Quantum Max Cut on a bipartite graph with 7 vertices and 10 edges

On 7 qubits, hᵢⱼ = (1 − SWAPᵢⱼ)/2 projects on a singlet. Bound the top eigenvalue λ of Σ hᵢⱼ over the 10 edges 1–2, 1–4, 2–3, 2–5, 2–7, 3–4, 4–5, 4–7, 5–6, 6–7.

Bounds are rounded outwards (lower ones down, upper ones up). Percentages come from the printed bounds, and the share of λ that the cut achieves is rounded down.

Any state's score bounds λ from below. A maximum cut, {1,3,5,7} | {2,4,6}, takes every edge, and scores 10/2 as a product state. Singlets on the matching 2–7, 3–4, 5–6 leave 1/4 on the other edges, and score 3 + 7/4 = 4.75.

From above, a star of d edges has Σh ≤ (d+1)/2, so the positive parts of 2⟨h⟩ − 1 form a fractional matching. Its dual, yᵢ + yⱼ ≥ 1 with y = 1 on {2,4,6} (0 elsewhere), gives λ ≤ (10 + 3)/2 = 6.5.

Squares of Hermitian operators are nonnegative, and expand by h² = h and {hᵢⱼ, hᵢₖ} = (hᵢⱼ + hᵢₖ − hⱼₖ)/2. Images are under the 8 symmetries generated by (1 3), (5 7) and (2 4).
  (5 − 2(h₁₂ + h₂₃ + h₂₅ + h₂₇))² = 25 − 10(h₁₂ + h₂₃ + h₂₅ + h₂₇) − 2(h₁₃ + h₁₅ + h₁₇ + h₃₅ + h₃₇ + h₅₇), weight 3, 2 images
  (3 − 2(h₅₆ + h₆₇))² = 9 − 6(h₅₆ + h₆₇) − 2h₅₇, weight 5
The weighted sum is ≥ 0, with constant 2×3×25 + 5×9 = 195. Dropping non-edges, each coefficient of −h should reach 30:
  1–2, 1–4, 2–3, 3–4: 3×10 = 30
  2–5, 2–7, 4–5, 4–7: 3×10 = 30
  5–6, 6–7: 5×6 = 30
So λ ≤ 195/30 = 6.5.

Diagonalization certifies 6.38294 ≤ λ ≤ 6.38295. Measured from the lower end, the stars are 1.8% off and these squares 1.8%. At level k of a hierarchy, a semidefinite program finds the best sum of squares of degree-k polynomials in Paulis or swaps:
  Pauli level 1 (9 moments): λ ≤ 10.0001, 57% off
  swap level 1 (36 moments): λ ≤ 6.3871, 0.065% off
  Pauli level 2 (36 moments): λ ≤ 6.38327, 0.0052% off
  swap level 2 (59 moments, 0.3 s): λ ≤ 6.38295, <0.001% off

Uncertified ⟨h⟩ at swap level 1 (in brackets, the top eigenstate), for one edge of each symmetry class: 0.64 (0.64) on 1–2, 0.59 (0.59) on 2–5, 0.72 (0.72) on 5–6.

Total spin 7/2 scores 0. For each lower total spin S, the top eigenvalue, and its bound from swap level 1 with ⟨hS²⟩ = S(S+1)⟨h⟩ imposed:
  S = 5/2, irrep [6,1], dimension 7 − 1 = 6: x/2 ≈ 3.162, where x³ − 11x² + 34x − 28 = 0; bound 3.162
  S = 3/2, irrep [5,2], dimension 21 − 7 = 14: 5.305; bound 5.309
  S = 1/2, irrep [4,3], dimension 35 − 21 = 14: x/2 ≈ 6.383, where x⁴ − 34x³ + 415x² − 2146x + 3940 = 0; bound 6.384
Only S = 1/2 has a bound reaching λ.

By the printed squares alone, the cut achieves 5/6.5 ≥ 76.9% of λ.